The order of the levels of a potential that changes its power

In the continuum in three dimensions, H = −∇² + V(r) (ħ = 1, mass ½), with V(r) = 0.5r√(1 + r²). A level's label starts with its number of radial nodes plus one. In what order do the lowest levels come, and how short a proof does each step have?

Bounds are rounded outwards (lower ones down, upper ones up), and each staircase's heights away from the curve that it bounds, sometimes with an extra margin. Gaps between levels come from the printed numbers.

At a fixed energy ε, the reduced radial function obeys w″ = Qw, with Q = ℓ(ℓ + 1)/r² + (V − ε). By Sturm's theorem its zeros count the sector's levels below ε, and raising Q can only remove zeros. So a staircase above Q can prove that one level is below ε, and a staircase below Q that the next is above. The table lists consecutive levels from a validated integration, with the running number of states, not counting spin. It then gives the uncertified kinetic energy, the gap to the next level, between the middles of their intervals and relative to the lower one's kinetic energy, a separating ε, and the fewest steps found for the two staircases, with at most 60 each and round radii.

level | E between | states | ⟨T⟩ | gap | ε | steps
1s | 2.333 and 2.334 | 1 | 1.07 | 134% | 3 | 5 + 2
1p | 3.763 and 3.764 | 4 | 1.78 | 79% | 4.5 | 8 + 5
2s | 5.1708 and 5.1709 | 5 | 2.48 | 0.57% | – | none found
1d | 5.1849 and 5.1850 | 10 | 2.48 | 57% | 5.9 | 8 + 8
2p | 6.59481 and 6.59482 | 13 | 3.19 | 0.25% | – | none found
1f | 6.60276 and 6.60277 | 20 | 3.19 | 44% | 7.3 | 8 + 7
3s | 8.0039 and 8.0040 | 21 | 3.90 | 0.27% | – | none found
2d | 8.01429 and 8.01430 | 26 | 3.89 | 0.13% | – | none found
1g | 8.01920 and 8.01921 | 35 | 3.89 | – | – | –

Three of these pairs of staircases are written out below. On a step of height ±k², let a be k times its length. Then y = w′/w becomes k(y + k tanh a)/(k + y tanh a) for +k², and k(y − k tan a)/(k + y tan a) for −k². w starts at zero, and the last step adds a zero if it's entered with y < −k. A wall is an infinitely high step, which starts w at zero or ends the count. Each row gives the radius where a step ends, its height (proved in interval arithmetic), a, the new y and the zeros so far. The proof itself uses unrounded a and y.

For 1p < 4.5, Q = 2/r² − 4.5 + 0.5r√(1 + r²), and a staircase above Q must give at least one zero:
r | height | a | y | zeros
0.39 | wall | – | ∞ | 0
0.72 | 8.86 | 0.9823 | 3.947 | 0
1.05 | −0.19 | 0.1438 | 1.680 | 0
1.9 | −1.9 | 1.172 | −0.4081 | 0
2.3 | −1.23 | 0.4436 | −1.133 | 0
2.8 | −0.08 | 0.1414 | −2.733 | 0
4 | 3.88 | 2.364 | 2.197 | 1
∞ | wall | – | – | 1

For 2s > 4.5, Q = 0.5r√(1 + r²) − 4.5, and a staircase below Q must give at most one zero:
r | height | a | y | zeros
1.85 | −4.51 | 3.929 | 2.116 | 1
2.35 | −2.56 | 0.8000 | 0.1984 | 1
2.75 | −1.5 | 0.4899 | −0.4185 | 1
3.3 | −0.48 | 0.3811 | −0.9184 | 1
∞ | 1.18 | – | k ≈ 1.086 | 1

For 1d < 5.9, Q = 6/r² − 5.9 + 0.5r√(1 + r²), and a staircase above Q must give at least one zero:
r | height | a | y | zeros
0.72 | wall | – | ∞ | 0
1.15 | 6.12 | 1.064 | 3.143 | 0
1.5 | −0.48 | 0.2425 | 1.400 | 0
2.3 | −1.88 | 1.097 | −0.4256 | 0
2.75 | −1.08 | 0.4677 | −1.198 | 0
3.3 | 0.35 | 0.3254 | −2.787 | 0
4.5 | 4.77 | 2.621 | 2.383 | 1
∞ | wall | – | – | 1

For 2p > 5.9, Q = 2/r² − 5.9 + 0.5r√(1 + r²), and a staircase below Q must give at most one zero:
r | height | a | y | zeros
0.47 | 3.41 | 0.8679 | 2.637 | 0
0.78 | −2.12 | 0.4514 | 1.028 | 0
2.35 | −3.68 | 3.012 | 1.375 | 1
2.75 | −2.54 | 0.6375 | 0.1187 | 1
3.1 | −1.62 | 0.4455 | −0.4682 | 1
3.5 | −0.65 | 0.3225 | −0.9152 | 1
4.1 | 0.63 | 0.4762 | −1.152 | 1
∞ | 2.87 | – | k ≈ 1.694 | 1

For 1f < 7.3, Q = 12/r² − 7.3 + 0.5r√(1 + r²), and a staircase above Q must give at least one zero:
r | height | a | y | zeros
0.99 | wall | – | ∞ | 0
1.45 | 5.65 | 1.093 | 2.978 | 0
1.8 | −0.31 | 0.1949 | 1.395 | 0
2.7 | −1.74 | 1.187 | −0.5173 | 0
3.1 | −1 | 0.4000 | −1.203 | 0
3.6 | 0.36 | 0.3000 | −2.473 | 0
4.8 | 4.99 | 2.681 | 2.688 | 1
∞ | wall | – | – | 1

For 3s > 7.3, Q = 0.5r√(1 + r²) − 7.3, and a staircase below Q must give at most two zeros:
r | height | a | y | zeros
1.5 | −7.31 | 4.056 | 2.085 | 1
2.75 | −5.95 | 3.049 | 2.510 | 2
3.1 | −3.28 | 0.6339 | 0.5839 | 2
3.4 | −2.26 | 0.4510 | −0.1213 | 2
3.8 | −1.28 | 0.4525 | −0.7083 | 2
4.3 | 0.16 | 0.2000 | −0.9675 | 2
∞ | 2.19 | – | k ≈ 1.480 | 2